Lowest level of a polyomino of 19 squares with repulsive, free and hard walls

· · · · A B C D
· · E F G H · ·
I J K L M · · ·
N O P Q R · · ·
S · · · · · · ·

In the union of these 19 unit squares, a particle has the energy ∫|∇ψ|² + ∮αψ², so that ∂ψ/∂n + αψ = 0 on the boundary. Here α = ∞ (hard, ψ = 0) along the left of INS and the right of MR; α = 0 (free, or Neumann) along the bottom of S, the right of H and the right of D; and α = 1 on every other wall. Bound the lowest eigenvalue λ, in the continuum. Also bound s = ∫ψ² over the walls with α = 1, for the normalized ground state.

Bounds are rounded outwards (lower ones down, upper ones up). Gaps and the bounds on s come from the printed numbers.

Along a straight run of squares, the energy per unit probability is at least the lowest level of an interval with the same length and end coefficients.

direction | runs | length | α at the ends | level ≥
along x | ABCD, EFGH | 4 | 0, 1 | 0.099
along x | IJKLM, NOPQR | 5 | ∞, ∞ | 0.394
along x | S | 1 | 1, ∞ | 4.115
along y | AGMR | 4 | 1, 1 | 0.289
along y | BH, JO | 2 | 1, 1 | 0.740
along y | C, D | 1 | 1, 1 | 1.707
along y | EKP, FLQ | 3 | 1, 1 | 0.434
along y | INS | 3 | 0, 1 | 0.157

No square's two runs are cheaper than A's, so slicing gives λ ≥ 0.388.

From above, try a piecewise bilinear ψ with these corner values:

 ·  ·  ·  ·  2  4  2  1  1
 ·  ·  6 10  7  6  3  1  1
 0  6 12 17 13  0  3  ·  ·
 0  9 16 18 12  0  ·  ·  ·
 0  4 10 11  7  0  ·  ·  ·
 0  0  ·  ·  ·  ·  ·  ·  ·

Summed over A to S, ∫|∇ψ|² = (84 + 52 + 16 + 0 + 376 + 328 + 438 + 90 + 360 + 328 + 120 + 154 + 940 + 316 + 436 + 268 + 370 + 604 + 64)/6 = 2672/3 and ∫ψ² = (852 + 532 + 118 + 36 + 4744 + 5134 + 1704 + 360 + 684 + 4324 + 8988 + 8176 + 1876 + 532 + 3640 + 6940 + 5368 + 1108 + 64)/36 = 13795/9. The integral of ψ² is 1912/3 where α = 1. So λ ≤ 13752/13795 ≤ 0.9969.

Hersch's method gives each shared edge its own number p, and adds p∫ψ² over that edge to the energy on one side and −p∫ψ² on the other, which changes nothing in total. Each square then separates into intervals with these Robin coefficients at their ends (α at walls), and λ is at least the lowest square's level. The table gives each interval's two coefficients and its ground state, with rounded constants and coordinates measured within the square, and adds up the exact levels, each rounded down.

square | x ends: ground state | y ends: ground state | level ≥
A | (1, 0.07): cos(0.910x − 0.83) | (−0.47, 1): sin(0.226(1−y) + 0.22) | 0.827 + 0.050 = 0.877
B | (−0.07, 0.86): cos(0.757x + 0.092) | (−0.31, 1): sin(0.555(1−y) + 0.51) | 0.572 + 0.307 = 0.879
C | (−0.86, 0.66): cosh(0.905(1−x) + 0.93) | (1, 1): cos(1.31y − 0.65) | −0.820 + 1.707 = 0.887
D | (−0.66, 0): cosh(0.913(1−x)) | (1, 1): cos(1.31y − 0.65) | −0.835 + 1.707 = 0.872
E | (1, −0.11): cos(0.772x − 0.91) | (−0.33, 1): sin(0.526(1−y) + 0.48) | 0.595 + 0.276 = 0.871
F | (0.11, 0.21): cos(0.556x − 0.20) | (−0.13, 1): cos(0.754y + 0.17) | 0.309 + 0.568 = 0.877
G | (−0.21, 0.21): exp(−0.21x) | (0.53, 0.47): cos(0.960y − 0.50) | −0.045 + 0.921 = 0.876
H | (−0.21, 0): cosh(0.475(1−x)) | (1, 0.31): cos(1.05y − 0.76) | −0.226 + 1.100 = 0.874
I | (∞, −0.97): sin(0.299x) | (0.04, 1): cos(0.889y − 0.045) | 0.089 + 0.790 = 0.879
J | (0.97, −0.5): sinh(0.114x + 0.12) | (0.12, 1): cos(0.942y − 0.13) | −0.013 + 0.887 = 0.874
K | (0.5, −0.02): cos(0.635x − 0.67) | (0.17, 0.33): cos(0.689y − 0.24) | 0.403 + 0.474 = 0.877
L | (0.02, 0.53): cos(0.687x − 0.029) | (0.29, 0.13): cos(0.633y − 0.43) | 0.471 + 0.400 = 0.871
M | (−0.53, ∞): sin(1.13(1−x)) | (0.32, −0.53): cosh(0.638y + 0.55) | 1.284 − 0.408 = 0.876
N | (∞, −1.04): sinh(0.348x) | (1.7, −0.04): sin(0.999y + 0.53) | −0.121 + 0.998 = 0.877
O | (1.04, −0.33): sin(0.544x + 0.48) | (1, −0.12): cos(0.763y − 0.92) | 0.295 + 0.582 = 0.877
P | (0.33, 0.06): cos(0.601x − 0.50) | (1, −0.17): cos(0.716y − 0.95) | 0.361 + 0.512 = 0.873
Q | (−0.06, 0.79): cos(0.738x + 0.081) | (1, −0.29): sin(0.581y + 0.53) | 0.544 + 0.338 = 0.882
R | (−0.79, ∞): sin(0.777(1−x)) | (1, −0.32): sin(0.541y + 0.50) | 0.604 + 0.292 = 0.896
S | (∞, 1): sin(2.03x) | (0, −1.7): cosh(1.80y) | 4.115 − 3.227 = 0.888

Hence λ ≥ 0.871, set by E and L. Subdividing tightens this. Each row below uses the optimal p on its grid for the lower bound, and Rayleigh–Ritz with piecewise biquadratic functions for the upper one. Graded parts grow as 1:3:5:… from both ends.

parts per side | numbers p | functions | lower | upper | gap/upper | time
1 | 25 | 91 | 0.876 | 0.931 | 5.9% | 10 ms
2 equal | 126 | 335 | 0.894 | 0.925 | 3.4% | 20 ms
4 graded | 556 | 1279 | 0.906 | 0.920 | 1.5% | 60 ms
8 graded | 2328 | 4991 | 0.9127 | 0.9180 | 0.58% | 0.2 s
16 graded | 9520 | 19711 | 0.9151 | 0.9172 | 0.23% | 1.3 s

If α = 1 is changed to β, the old ground state shows that the new level is at most 0.9172 + (β − 1)s.

β | lower | upper | hence
0.5 | 0.6725 | 0.6768 | s ≤ 0.490
0.9 | 0.8747 | 0.8779 | s ≤ 0.425
1.1 | 0.9509 | 0.9539 | s ≥ 0.337
1.5 | 1.0726 | 1.0754 | s ≥ 0.310

The best biquadratic trial state has s = 0.379, with 36.1% along the bottom of OPQR, 23.4% along the top of EF, 12.2% along the top of IJ, 12.0% along the left of E and 16.3% along the other five.